When does the finite-range well r first bind in four dimensions, ℓ = 0? Pointwise and averaged bounds

Take H = −∇² − g v(r) (ħ = 1, mass ½) in the continuum in four dimensions, with v(r) = r for r < 1 and v = 0 beyond. Bound states with ℓ = 0 appear at g = g₁, g₂, …. Write the radial function at zero energy as f, and bound g₁ by iterating from f₀ = 1 − 2r/3. Compare the start 1 − r²/2, and the case of ℓ = 1.

Bounds are rounded outwards (lower ones down, upper ones up), and Temple's parameter ρ is rounded down. Errors and gaps come from the printed numbers.

Let h = Gf be the bounded solution of −h″ − 3h′/r = v f on r ≤ 1 with h′(1) = −2h(1), which joins on to the radial function 1/r² outside. G has a positive kernel and eigenvalues 1/gⱼ, so g₁ lies between the extremes of f/Gf for any positive f (Collatz–Wielandt). Put fₙ₊₁ = Gfₙ.

v f₀ = r − 2r²/3
f₁ = 1/12 − r³/15 + r⁴/36
f₀/f₁ has its minimum (1/3)/(2/45) = 15/2 = 7.5 at r = 1, and has its maximum 1/(1/12) = 12 at r = 0. Indeed f₀ − (15/2)f₁ = (1 − r)²(9 + 2r − 5r²)/24 ≥ 0.
v f₁ = r/12 − r⁴/15 + r⁵/36
f₂ = 13/1260 − r³/180 + r⁶/720 − r⁷/2268
f₁/f₂ has its minimum (2/45)/(37/6480) = 288/37 ≈ 7.7838 at r = 1, and has its maximum (1/12)/(13/1260) = 105/13 ≈ 8.0769 at r = 0. Indeed f₁ − (288/37)f₂ = (1 − r)²(141 + 282r + 423r² − 528r³ − 184r⁴ + 160r⁵)/46620 ≥ 0.
v f₂ = 13r/1260 − r⁴/180 + r⁷/720 − r⁸/2268
f₃ = 17/12960 − 13r³/18900 + r⁶/8640 − r⁹/71280 + r¹⁰/272160
f₂/f₃ has its minimum (37/6480)/(3119/4276800) = 24420/3119 ≈ 7.8294 at r = 1, and has its maximum (13/1260)/(17/12960) = 936/119 ≈ 7.8655 at r = 0.

G is symmetric, so aᵢ₊ⱼ = ∫₀¹ r³ v fᵢ fⱼ dr depends only on i + j, and each aₖ/aₖ₊₁ is a Rayleigh quotient above g₁.
a₀ = 1/5 − 2/9 + 4/63 = 13/315 ≈ 0.04126984
a₁ = 1/60 − 1/108 − 1/120 + 13/1620 − 1/540 = 17/3240 ≈ 0.005246914, a₀/a₁ = 936/119 ≈ 7.865546
a₂ = 13/6300 − 13/11340 − 1/1440 + 1/2430 + 1/7920 − 31/272160 + 1/44226 = 9301/13899600 ≈ 0.0006691559, a₁/a₂ = 72930/9301 ≈ 7.841092
a₃ = 30671/359251200 ≈ 0.00008537480, a₂/a₃ = 3125136/398723 ≈ 7.837862
a₄ ≈ 0.000010893229, a₃/a₄ ≈ 7.837419

Temple's inequality needs a number ρ ≤ g₂. Here Tr G = ∫₀¹ r v dr/2 = 1/6 ≈ 0.16667, so g₁ ≤ a₁/a₂ ≤ 7.842 gives g₂ ≥ 1/(1/6 − 1/7.842) ≥ 25.5. With ρ = 25.5, g₁ ≥ (ρaₖ₊₁ − aₖ)/(ρaₖ₊₂ − aₖ₊₁) if the numerator is positive, and k = 0 gives about 0.0925265/0.0118166. The row for fₙ gives the extremes of fₙ₋₁/fₙ, and then Temple's lower and Rayleigh's upper bound from the unrounded moments up to a₂ₙ, each pair with its relative gap.

iterate | least ratio | greatest | gap/g₁ | Temple | Rayleigh | gap/g₁
f₁ | 7.50 | 12.00 | 57% | 7.8302 | 7.8411 | 0.14%
f₂ | 7.783 | 8.08 | 3.8% | 7.83722 | 7.837420 | 0.0026%
f₃ | 7.8294 | 7.866 | 0.47% | 7.8373450 | 7.8373489 | 0.000050%

A validated node count gives 7.837347438 < g₁ < 7.837347440, and g₂ ≈ 55.98. Measured from the middle of that interval, the last step divided the least ratio's error by 6.8 and Rayleigh's by 50. Knowing g₂ ≥ 55.9 would raise Temple's bound at f₂ to 7.83734678, and cut its error from 0.0016% to 8.4×10⁻⁶%.

Starting instead from f₀ = 1 − r²/2:
v f₀ = r − r³/2
f₁ = 7/60 − r³/15 + r⁵/70
f₀/f₁ has an interior minimum just above 7.776 at r ≈ 0.93, and has its maximum 1/(7/60) = 60/7 ≈ 8.5714 at r = 0.
v f₁ = 7r/60 − r⁴/15 + r⁶/70
f₂ = 149/10080 − 7r³/900 + r⁶/720 − r⁸/5600
f₁/f₂ has its minimum (9/140)/(23/2800) = 180/23 ≈ 7.8261 at r = 1, and has its maximum (7/60)/(149/10080) = 1176/149 ≈ 7.8926 at r = 0.
a₀ = 1/5 − 1/7 + 1/36 = 107/1260 ≈ 0.08492063
a₁ = 7/300 − 1/120 − 1/120 + 1/210 − 1/1680 = 13/1200 ≈ 0.01083333, a₀/a₁ = 2140/273 ≈ 7.838828
a₂ = 149/50400 − 149/141120 − 7/7200 + 7/18000 + 1/7920 − 11/163800 + 1/168000 = 3632/2627625 ≈ 0.001382237, a₁/a₂ = 455455/58112 ≈ 7.837538
So a₁/a₂ gives g₁ ≤ 7.83754, an error of 0.0025% instead of 0.048%, and f₁/f₂ lies between 7.826 and 7.893, a gap of 0.85% instead of 3.8%.

For ℓ = 1, the radial function is r f, −h″ − 5h′/r = v f with h′(1) = −4h(1), and aᵢ₊ⱼ = ∫₀¹ r⁵ v fᵢ fⱼ dr. From f₀ = 1 − 4r/5:
v f₀ = r − 4r²/5
f₁ = 1/30 − r³/21 + r⁴/40
f₀/f₁ has an interior minimum just above 18.63 at r ≈ 0.91, and has its maximum 1/(1/30) = 30 at r = 0.
v f₁ = r/30 − r⁴/21 + r⁵/40
f₂ = 17/10080 − r³/630 + r⁶/1260 − r⁷/3080
f₁/f₂ has its minimum (3/280)/(1/1760) = 132/7 ≈ 18.857 at r = 1, and has its maximum (1/30)/(17/10080) = 336/17 ≈ 19.765 at r = 0.
a₀ = 1/7 − 1/5 + 16/225 = 22/1575 ≈ 0.01396825
a₁ = 1/210 − 1/300 − 1/210 + 53/9240 − 1/600 = 17/23100 ≈ 0.0007359307, a₀/a₁ = 968/51 ≈ 18.98039
a₂ = 17/70560 − 17/100800 − 1/6300 + 2/17325 + 1/16380 − 19/277200 + 1/57750 = 6527/168168000 ≈ 0.00003881238, a₁/a₂ = 123760/6527 ≈ 18.96124
a₃ = 70237/34306272000 ≈ 2.047352×10⁻⁶, a₂/a₃ = 1331508/70237 ≈ 18.95736
a₄ ≈ 1.0800254×10⁻⁷, a₃/a₄ ≈ 18.95651
Tr G = 1/12 ≈ 0.083333 and g₁ ≤ a₁/a₂ ≤ 18.97 allow ρ = 32.6. Temple's quotient at f₂ is about 0.00002793128/(1.473531×10⁻⁶), so the moments give 18.95533 ≤ g₁ ≤ 18.95652, while f₁/f₂ lies between 18.857 and 19.77. These gaps are 0.0063% and 4.8% of the node count's g₁ ≈ 18.956.